From density inequalities to an energy bound: Tc⁺

The technetium ion Tc⁺ has 42 electrons and a fixed nucleus, with H = Σᵢ(−½∇ᵢ² − 43/rᵢ) + W (continuum, nonrelativistic, atomic units), where W sums 1/rᵢⱼ over 861 pairs. A state with density ρ has kinetic energy T ≥ K∫ρ^(5/3) with K = 2.235 (Lieb–Thirring, with Frank, Hundertmark, Jex and Nam's constant), and ⟨W⟩ ≥ D(ρ) − C∫ρ^(4/3) with C = 1.68 (Lieb–Oxford), where D is the Hartree energy. Use them to bound Tc⁺'s lowest energy E.

Bounds are rounded outwards (lower ones down, upper ones up). Gaps and percentages come from the printed numbers.

The Hartree–Fock determinant [Kr] 4d⁵ 5s ⁷S gives E ≤ −4204. It has T = 4205 against K∫ρ^(5/3) = 3092, and a repulsion 124 below its Hartree energy against the allowance C∫ρ^(4/3) = 268 (ρ spherically averaged). So Lieb–Thirring gives away 1113, or 26% of T, and Lieb–Oxford 144.

Without W, Lieb–Thirring gives E ≥ −1.471 × 43² × 42^(1/3) ≥ −9455, where the exact shells give −43²(2/2 + 8/8 + 18/18 + 14/32) ≥ −6356. To keep W, use D(ρ) ≥ ∫Vρ − D(σ), which drops D(ρ − σ) ≥ 0. Here σ is a sum of Gaussians of charges q and radii a, with the potential V = Σq erf(r/a)/r. Then E ≥ 42μ − D(σ) + ∫min[Kρ^(5/3) − Cρ^(4/3) − (43/r − V + μ)ρ], minimized over ρ at each point. With (q, a) = (1.1, 0.014), (6.2, 0.066), (16.3, 0.22), (17.8, 0.67) and μ = −1.1, E ≥ −6752. That is still 396 below the bare shells.

Instead, apply Lieb–Thirring only to a share ε of T, just to tame the concave term, and keep the rest exact. As f(ρ) = εKρ^(5/3) − Cρ^(4/3) ≥ −C²ρ/(4εK), that costs about εT + 42C²/(4εK) = 4205ε + 13.3/ε, which suggests ε ≈ 0.056. The full bound is best at ε = 0.054, which leaves 42 electrons in h = −0.473∇² − 43/r + V − C²/(0.216K), a shift of about 5.85. Then (q, a) = (1.4, 0.021), (6.3, 0.089), (17.6, 0.3), (9, 0.82), (7.4, 1.6) gives D(σ) ≤ 1753.05 (the unrounded sum of self-energies near 37.2, 178, 412, 39.4, 13.7 and cross terms near 109, 92.5, 17.3, 7.31, 400, 77.6, 32.8, 205, 90.3, 41.8) and, per electron, the lower bounds 1s² −779.01, 2s² −111.97, 2p⁶ −103.12, 3s² −23.45, 3p⁶ −20.17, 3d¹⁰ −14.24, 4s² −8.26, 4p⁶ −7.35, 5s² −6.13, 4d⁴ −6.06, so E ≥ −2808.12 − 1753.05 ≥ −4562.

A better line under f is a tangent to its convex envelope g, taken at the local value of σ: f(ρ) ≥ g(σ) + g′(σ)(ρ − σ). For ε = 0.079, g = f above ρ = (C/(2εK))³ = 108, where the determinant has about 9.7 electrons. Now h = −0.4605∇² − 43/r + V + g′(σ), with (q, a) = (0.21, 0.011), (1.3, 0.025), (6.3, 0.092), (17.9, 0.3), (12.5, 0.94), (3.8, 2.3). The tables give its terms at a few radii (adding V's parts as rounded), and then its filled levels beside the unscreened ones.

r | σ | V | g′(σ)
0.03 | 4980 | 7 + 39 + 75 + 67 + 15 + 2 = 205 | 47.6
0.1 | 555 | 2 + 13 + 55 + 65 + 15 + 2 = 152 | 1.47
0.3 | 46.3 | 0.7 + 4.3 + 21.0 + 50.3 + 14.5 + 1.9 = 92.7 | −4.00
1 | 0.92 | 0.2 + 1.3 + 6.3 + 17.9 + 10.8 + 1.8 = 38.3 | −4.00
3 | 0.0103 | 0.07 + 0.43 + 2.10 + 5.97 + 4.17 + 1.18 = 13.92 | −4.00

subshell | electrons | −43²/(1.842n²) | determinant's orbital energy | level ≥
1s | 2 | −1004 | −758 | −730.97
2s | 2 | −251 | −109 | −106.96
2p | 6 | −251 | −101 | −99.73
3s | 2 | −112 | −20.4 | −21.29
3p | 6 | −112 | −17.0 | −18.38
3d | 10 | −112 | −10.7 | −12.92
4s | 2 | −62.7 | −3.41 | −6.34
4p | 6 | −62.7 | −2.30 | −5.49
5s | 2 | −40.2 | −0.510 | −4.24
4d | 4 | −62.7 | −0.809 | −4.22

With D(σ) ≤ 1768.60 (the unrounded sum of self-energies near 1.60, 27.0, 172, 426, 66.3, 2.50 and cross terms near 11.3, 16.1, 14.1, 3.15, 0.391, 96.9, 87.2, 19.5, 2.42, 406, 94.1, 11.7, 256, 33.1, 21.6) and ∫[σg′(σ) − g(σ)] ≤ 98.88, E ≥ −2627.28 − 1768.60 − 98.88 ≥ −4495. Other shares, with σ refitted, give:

ε | constant shift: E ≥ | tangent: E ≥ | gain
0.02 | −4829 | −4827 | 2
0.04 | −4584 | −4562 | 22
0.2 | −5170 | −4605 | 565
0.3 | −5876 | −4737 | 1139

Evaluating each step in the determinant splits the gap (uncertified):

step | constant, ε = 0.054 | tangent, ε = 0.079
Lieb–Oxford | 144 | 144
Lieb–Thirring on εT | 60 | 88
replacing f by a line | 145 | 54
D(ρ − σ) | 1 | 1
the rest (orbital relaxation, mesh and rounding) | 8 | 4

The pointwise, constant and tangent bounds miss the determinant by 61%, 8.5% and 6.9% of its energy. In the last, Lieb–Oxford causes 49% of the gap. The bound −4495 closes 86% of the bare shells' gap. Onsager's smearing, which needs no share of T, gives the best bound, E ≥ −4322. The pointwise, constant and tangent bounds took 0.6, 2 and 7 seconds, but the constant one started from the σ of Onsager's bound, which took 7.